From DQG towards DQG+T1+T2, one inequality at a time: HMgBH with Mg–B at 3.8 Å, (3e, 6o)

The model geometry is linear, with these bond lengths in Å: Mg–B 2.21; B–H1 1.21; Mg–H2 1.70. From there Mg–B is set to 3.8 Å, the pieces moving rigidly. H is the Coulomb Hamiltonian of 3 electrons in the 6 natural orbitals of a ²B₁ CASSCF/cc-pVDZ solution, with 8 inner orbitals (6 a₁, 1 b₁, 1 b₂) kept full. This finite model is defined by its integrals in double precision, and its lower bounds say nothing about the continuum.

Orbitals (C2v labels; main atomic weights; outer means beyond the valence shells):
1 (a₁): σ(Mg–B); B 2p 33%, B 2s 33%, Mg 3s 20%
2 (b₁): B 2pπ
3 (a₁): σ*(Mg–B); Mg 3s 37%, Mg 3p 21%, B 2s 19%
4 (b₂): B 2pπ
5 (b₁), 6 (b₂): partly outer π

The determinant Φ with occupations |210000⟩ and unpaired spins up lies at −225.2159 hartree. E is H's lowest doublet eigenvalue, in millihartree (mEh) from there, and −E will be called the correlation energy. Starting from the DQG lower bound, how much does each short violated inequality of type T1 or T2 buy?

Energy bounds are rounded outwards (lower ones down, upper ones up). The gaps and percentages that follow come from the printed numbers, and are rounded up where marked ≤.

⟨H⟩ is linear in the one- and two-electron density matrices (the moments), so its minimum under conditions that every state obeys is a lower bound, here certified in interval arithmetic. The minimizing moments are called the optimum. With annihilators a, occupations n = a†a and their total N, ⟨B†B⟩ ≥ 0 for any linear combination B of monomials aa (D), a†a† (Q) or a†a (G). For aaa (T1) or a†aa (T2), the three-electron terms cancel in ⟨B†B + BB†⟩ ≥ 0. With S_z = S = 1/2, the sum rules are ⟨X(N↑ − 2)⟩ = ⟨X(N↓ − 1)⟩ = ⟨XS₊⟩ = 0 for X = 1 or a†a.

Full CI (18 ²B₁ functions) gives a state Ψ with the leading weights |210000⟩ 0.790, |012000⟩ 0.099, |111000⟩ 0.096, |101010⟩ 0.0077, |010200⟩ 0.0053, |002010⟩ 0.0010 and occupations 1.684, 0.991, 0.304, 0.011, 0.010, 0.000. Ψ proves E ≤ −62.4550 and is numerically exact, so a lower bound's gap to that is its own slack. DQG gives E ≥ −62.776, a gap of 0.51% of the correlation energy, and DQG+T1+T2 gives E ≥ −62.4551 (≤ 0.00017%, in 1.1 s). Each step below finds a few monomials that expose a violation in the last optimum, imposes the condition on all their combinations (a small block of its matrix), and minimizes again. Progress is given as a share of the way from DQG to DQG+T1+T2. Moments are uncertified, and those of the DQG optimum include the occupations 1.687, 0.964, 0.324, 0.013, 0.011, 0.001.

Step 1. The optimum violates T2 on orbitals 1 [σ(Mg–B)], 3 [σ*(Mg–B)], 4 [B 2pπ] and 6 [partly outer π]. Take B₁ = a†₄↓a₃↑a₁↑ and B₂ = a†₄↓a₆↑a₄↑ (braces are anticommutators).
rounded mean of | Ψ | DQG
{B₁†, B₁} = n₁↑n₃↑(1−n₄↓) + (1−n₁↑)(1−n₃↑)n₄↓ = n₄↓ + n₁↑n₃↑ − n₁↑n₄↓ − n₃↑n₄↓ | 0.0703 | 0.0905
{B₂†, B₂} = n₄↑(1−n₄↓)n₆↑ + (1−n₄↑)n₄↓(1−n₆↑) | 0.0000 | 0.0000
{B₁†, B₂} = [(1−n₄↓) + n₄↓]a†₁↑a†₃↑a₆↑a₄↑ = a†₁↑a†₃↑a₆↑a₄↑ | 0.0014 | 0.0079
For B = B₁ − 7B₂, the last column gives ⟨B†B + BB†⟩ = 0.0905 + 49×0.0000 − 14×0.0079 = −0.0201, against 0.0507 in Ψ. Then E ≥ −62.728, up by 0.048, and 15% of the way.

Step 2. The optimum violates T2 on orbitals 1 [σ(Mg–B)], 2 [B 2pπ], 3 [σ*(Mg–B)], 4 [B 2pπ] and 5 [partly outer π]. Take B₁ = a†₁↓a₅↑a₄↑, B₂ = a†₄↓a₃↑a₂↑, B₃ = a†₁↓a₄↑a₂↑ and B₄ = a†₃↓a₄↑a₂↑, with {B₁†, B₂} = 0.
rounded mean of | Ψ | after step 1
{B₁†, B₁} = (1−n₁↓)n₄↑n₅↑ + n₁↓(1−n₄↑)(1−n₅↑) = n₁↓ − n₁↓n₄↑ − n₁↓n₅↑ + n₄↑n₅↑ | 0.8044 | 0.8041
{B₂†, B₂} = n₂↑n₃↑(1−n₄↓) + (1−n₂↑)(1−n₃↑)n₄↓ | 0.1138 | 0.1107
{B₃†, B₃} = (1−n₁↓)n₂↑n₄↑ + n₁↓(1−n₂↑)(1−n₄↑) | 0.0076 | 0.0222
{B₄†, B₄} = n₂↑(1−n₃↓)n₄↑ + (1−n₂↑)n₃↓(1−n₄↑) | 0.0114 | 0.0136
{B₁†, B₃} = −[(1−n₁↓)n₄↑ − n₁↓(1−n₄↑)]a†₅↑a₂↑ = (n₁↓ − n₄↑)a†₅↑a₂↑ | −0.0258 | −0.0273
{B₁†, B₄} = [n₄↑ + (1−n₄↑)]a†₃↓a†₅↑a₂↑a₁↓ = a†₃↓a†₅↑a₂↑a₁↓ | −0.0673 | −0.0682
{B₂†, B₃} = [n₂↑ + (1−n₂↑)]a†₁↓a†₃↑a₄↓a₄↑ = a†₁↓a†₃↑a₄↓a₄↑ | 0.0093 | 0.0114
{B₂†, B₄} = −[n₂↑ + (1−n₂↑)]a†₃↑a†₃↓a₄↓a₄↑ = −a†₃↑a†₃↓a₄↓a₄↑ | −0.0226 | −0.0215
{B₃†, B₄} = −[n₂↑n₄↑ − (1−n₂↑)(1−n₄↑)]a†₃↓a₁↓ = (1 − n₂↑ − n₄↑)a†₃↓a₁↓ | 0.0030 | 0.0119
For B = B₁ + 2B₂ − 5B₃ + 10B₄, the last column gives ⟨B†B + BB†⟩ = 0.8041 + 4×0.1107 + 25×0.0222 + 100×0.0136 + 10×0.0273 − 20×0.0682 − 20×0.0114 − 40×0.0215 − 100×0.0119 = −0.2071, against 0.1116 in Ψ. Then E ≥ −62.693, up by 0.035, and 26% of the way.

Step 3. The optimum violates T2 on orbitals 3 [σ*(Mg–B)] and 4 [B 2pπ]. For B = a†₄↓a₄↑a₃↑, {B†, B} = n₃↑n₄↑(1−n₄↓) + (1−n₃↑)(1−n₄↑)n₄↓ = n₄↓ + n₃↑n₄↑ − n₃↑n₄↓ − n₄↑n₄↓ has the rounded mean 0.0000 in Ψ, but −0.0014 in that optimum. Then E ≥ −62.661, up by 0.032, and 36% of the way.

Step 4. The optimum violates T2 on orbitals 1 [σ(Mg–B)], 2 [B 2pπ], 3 [σ*(Mg–B)] and 5 [partly outer π]. Take B₁ = a†₁↓a₅↑a₃↑, B₂ = a†₁↓a₃↑a₂↑ and B₃ = a†₃↓a₃↑a₂↑.
rounded mean of | Ψ | after step 3
{B₁†, B₁} = (1−n₁↓)n₃↑n₅↑ + n₁↓(1−n₃↑)(1−n₅↑) = n₁↓ − n₁↓n₃↑ − n₁↓n₅↑ + n₃↑n₅↑ | 0.7907 | 0.7836
{B₂†, B₂} = (1−n₁↓)n₂↑n₃↑ + n₁↓(1−n₂↑)(1−n₃↑) | 0.0996 | 0.0981
{B₃†, B₃} = n₂↑n₃↑(1−n₃↓) + (1−n₂↑)(1−n₃↑)n₃↓ | 0.0197 | 0.0189
{B₁†, B₂} = −[(1−n₁↓)n₃↑ − n₁↓(1−n₃↑)]a†₅↑a₂↑ = (n₁↓ − n₃↑)a†₅↑a₂↑ | −0.0315 | −0.0307
{B₁†, B₃} = [n₃↑ + (1−n₃↑)]a†₃↓a†₅↑a₂↑a₁↓ = a†₃↓a†₅↑a₂↑a₁↓ | −0.0673 | −0.0687
{B₂†, B₃} = −[n₂↑n₃↑ − (1−n₂↑)(1−n₃↑)]a†₃↓a₁↓ = (1 − n₂↑ − n₃↑)a†₃↓a₁↓ | 0.0398 | 0.0394
For B = B₁ − 4B₂ + 11B₃, the last column gives ⟨B†B + BB†⟩ = 0.7836 + 16×0.0981 + 121×0.0189 + 8×0.0307 − 22×0.0687 − 88×0.0394 = −0.0929, against 0.0370 in Ψ. Then E ≥ −62.642, up by 0.019, and 42% of the way.

Step 5. The optimum violates T2 on orbitals 1 [σ(Mg–B)], 2 [B 2pπ] and 3 [σ*(Mg–B)]. Take B₁ = a†₃↓a₂↑a₁↑, B₂ = a†₁↓a₃↑a₂↑ and B₃ = a†₁↓a₂↑a₁↑.
rounded mean of | Ψ | after step 4
{B₁†, B₁} = n₁↑n₂↑(1−n₃↓) + (1−n₁↑)(1−n₂↑)n₃↓ = n₃↓ + n₁↑n₂↑ − n₁↑n₃↓ − n₂↑n₃↓ | 0.79066 | 0.78345
{B₂†, B₂} = (1−n₁↓)n₂↑n₃↑ + n₁↓(1−n₂↑)(1−n₃↑) | 0.09964 | 0.09845
{B₃†, B₃} = n₁↑(1−n₁↓)n₂↑ + (1−n₁↑)n₁↓(1−n₂↑) | 0.01907 | 0.01913
{B₁†, B₂} = [n₂↑ + (1−n₂↑)]a†₁↑a†₁↓a₃↓a₃↑ = a†₁↑a†₁↓a₃↓a₃↑ | −0.27890 | −0.27586
{B₁†, B₃} = −[n₁↑n₂↑ − (1−n₁↑)(1−n₂↑)]a†₁↓a₃↓ = (1 − n₁↑ − n₂↑)a†₁↓a₃↓ | 0.11849 | 0.11669
{B₂†, B₃} = −[(1−n₁↓)n₂↑ − n₁↓(1−n₂↑)]a†₃↑a₁↑ = (n₁↓ − n₂↑)a†₃↑a₁↑ | −0.04051 | −0.03902
For B = B₁ + 2B₂ − 2B₃, the last column gives ⟨B†B + BB†⟩ = 0.78345 + 4×0.09845 + 4×0.01913 − 4×0.27586 − 4×0.11669 + 8×0.03902 = −0.00427, against 0.00002 in Ψ. Then E ≥ −62.635, up by 0.007, and 44% of the way.

Step 6. The optimum violates T2 on orbitals 1 [σ(Mg–B)], 2 [B 2pπ], 3 [σ*(Mg–B)] and 5 [partly outer π]. Take B₁ = a†₃↓a₅↑a₁↑, B₂ = a†₁↓a₅↑a₁↑ and B₃ = a†₁↓a₂↑a₁↑.
rounded mean of | Ψ | after step 5
{B₁†, B₁} = n₁↑(1−n₃↓)n₅↑ + (1−n₁↑)n₃↓(1−n₅↑) = n₃↓ − n₁↑n₃↓ + n₁↑n₅↑ − n₃↓n₅↑ | 0.09964 | 0.09829
{B₂†, B₂} = n₁↑(1−n₁↓)n₅↑ + (1−n₁↑)n₁↓(1−n₅↑) | 0.01973 | 0.01958
{B₃†, B₃} = n₁↑(1−n₁↓)n₂↑ + (1−n₁↑)n₁↓(1−n₂↑) | 0.01907 | 0.01939
{B₁†, B₂} = −[n₁↑n₅↑ − (1−n₁↑)(1−n₅↑)]a†₁↓a₃↓ = (1 − n₁↑ − n₅↑)a†₁↓a₃↓ | −0.03979 | −0.03919
{B₁†, B₃} = [n₁↑ + (1−n₁↑)]a†₁↓a†₅↑a₃↓a₂↑ = a†₁↓a†₅↑a₃↓a₂↑ | −0.01610 | −0.01655
{B₂†, B₃} = [n₁↑(1−n₁↓) − (1−n₁↑)n₁↓]a†₅↑a₂↑ = (n₁↑ − n₁↓)a†₅↑a₂↑ | 0.01438 | 0.01515
For B = 2B₁ + 6B₂ − 3B₃, the last column gives ⟨B†B + BB†⟩ = 4×0.09829 + 36×0.01958 + 9×0.01939 − 24×0.03919 + 12×0.01655 − 36×0.01515 = −0.01481, against 0.00103 in Ψ. Then E ≥ −62.632, up by 0.003, and 45% of the way.

Step 7. The optimum violates T2 on orbitals 1 [σ(Mg–B)], 2 [B 2pπ], 3 [σ*(Mg–B)], 4 [B 2pπ] and 5 [partly outer π]. Take B₁ = a†₁↓a₄↑a₃↑, B₂ = a†₂↓a₅↑a₄↑ and B₃ = a†₁↓a₄↑a₁↑.
rounded mean of | Ψ | after step 6
{B₁†, B₁} = (1−n₁↓)n₃↑n₄↑ + n₁↓(1−n₃↑)(1−n₄↑) = n₁↓ − n₁↓n₃↑ − n₁↓n₄↑ + n₃↑n₄↑ | 0.79024 | 0.78334
{B₂†, B₂} = (1−n₂↓)n₄↑n₅↑ + n₂↓(1−n₄↑)(1−n₅↑) | 0.06408 | 0.06346
{B₃†, B₃} = n₁↑(1−n₁↓)n₄↑ + (1−n₁↑)n₁↓(1−n₄↑) | 0.01631 | 0.01589
{B₁†, B₂} = [n₄↑ + (1−n₄↑)]a†₂↓a†₃↑a₅↑a₁↓ = a†₂↓a†₃↑a₅↑a₁↓ | 0.00613 | 0.00603
{B₁†, B₃} = [(1−n₁↓)n₄↑ − n₁↓(1−n₄↑)]a†₃↑a₁↑ = −(n₁↓ − n₄↑)a†₃↑a₁↑ | −0.10846 | −0.10702
{B₂†, B₃} = −[n₄↑ + (1−n₄↑)]a†₁↓a†₅↑a₂↓a₁↑ = −a†₁↓a†₅↑a₂↓a₁↑ | −0.01036 | −0.01067
For B = B₁ + B₂ + 7B₃, the last column gives ⟨B†B + BB†⟩ = 0.78334 + 0.06346 + 49×0.01589 + 2×0.00603 − 14×0.10702 − 14×0.01067 = −0.01019, against 0.00229 in Ψ. Then E ≥ −62.626, up by 0.006, and 47% of the way.

Step 8. The optimum violates T2 on orbitals 1 [σ(Mg–B)], 2 [B 2pπ], 3 [σ*(Mg–B)] and 5 [partly outer π]. Take B₁ = a†₁↓a₅↑a₃↑, B₂ = a†₃↓a₅↑a₁↑, B₃ = a†₃↓a₃↑a₂↑ and B₄ = a†₁↓a₂↑a₁↑.
rounded mean of | Ψ | after step 7
{B₁†, B₁} = (1−n₁↓)n₃↑n₅↑ + n₁↓(1−n₃↑)(1−n₅↑) = n₁↓ − n₁↓n₃↑ − n₁↓n₅↑ + n₃↑n₅↑ | 0.79066 | 0.78490
{B₂†, B₂} = n₁↑(1−n₃↓)n₅↑ + (1−n₁↑)n₃↓(1−n₅↑) | 0.09964 | 0.09864
{B₃†, B₃} = n₂↑n₃↑(1−n₃↓) + (1−n₂↑)(1−n₃↑)n₃↓ | 0.01973 | 0.01967
{B₄†, B₄} = n₁↑(1−n₁↓)n₂↑ + (1−n₁↑)n₁↓(1−n₂↑) | 0.01907 | 0.01936
{B₁†, B₂} = −[n₅↑ + (1−n₅↑)]a†₃↑a†₃↓a₁↓a₁↑ = −a†₃↑a†₃↓a₁↓a₁↑ | 0.27890 | 0.27641
{B₁†, B₃} = [n₃↑ + (1−n₃↑)]a†₃↓a†₅↑a₂↑a₁↓ = a†₃↓a†₅↑a₂↑a₁↓ | −0.06731 | −0.06823
{B₁†, B₄} = [(1−n₁↓) + n₁↓]a†₃↑a†₅↑a₂↑a₁↑ = a†₃↑a†₅↑a₂↑a₁↑ | −0.03226 | −0.03572
{B₂†, B₃} = [(1−n₃↓) + n₃↓]a†₁↑a†₅↑a₃↑a₂↑ = a†₁↑a†₅↑a₃↑a₂↑ | −0.01955 | −0.01966
{B₂†, B₄} = [n₁↑ + (1−n₁↑)]a†₁↓a†₅↑a₃↓a₂↑ = a†₁↓a†₅↑a₃↓a₂↑ | −0.01610 | −0.01662
{B₃†, B₄} = −[n₂↑ + (1−n₂↑)]a†₁↓a†₃↑a₃↓a₁↑ = −a†₁↓a†₃↑a₃↓a₁↑ | −0.01302 | −0.01257
For B = 2B₁ − 4B₂ + 5B₃ + 3B₄, the last column gives ⟨B†B + BB†⟩ = 4×0.78490 + 16×0.09864 + 25×0.01967 + 9×0.01936 − 16×0.27641 − 20×0.06823 − 12×0.03572 + 40×0.01966 + 24×0.01662 − 30×0.01257 = −0.02379, against 0.00384 in Ψ. Then E ≥ −62.587, up by 0.039, and 59% of the way.

Some later steps, taken in the same way:
step | type | the block's lowest eigenvalue | E ≥ | of the way | gap over −E
10 | T2 | −0.00019 | −62.560 | 67% | 0.17%
15 | T2 | −0.000069 | −62.523 | 79% | 0.11%
20 | T2 | −0.000040 | −62.512 | 82% | 0.091%
30 | T2 | −0.000026 | −62.499 | 86% | 0.070%
40 | T2 | −0.000008 | −62.496 | 87% | 0.066%

At step 10, withdrawing the block of step 1, 2, 3, 4, 5, 6, 7 or 8 would cost under 0.001, 0.049, 0.007, under 0.001, under 0.001, under 0.001, under 0.001 or 0.044 mEh. After step 40, the whole matrix still has an eigenvalue of −0.00023 in T2.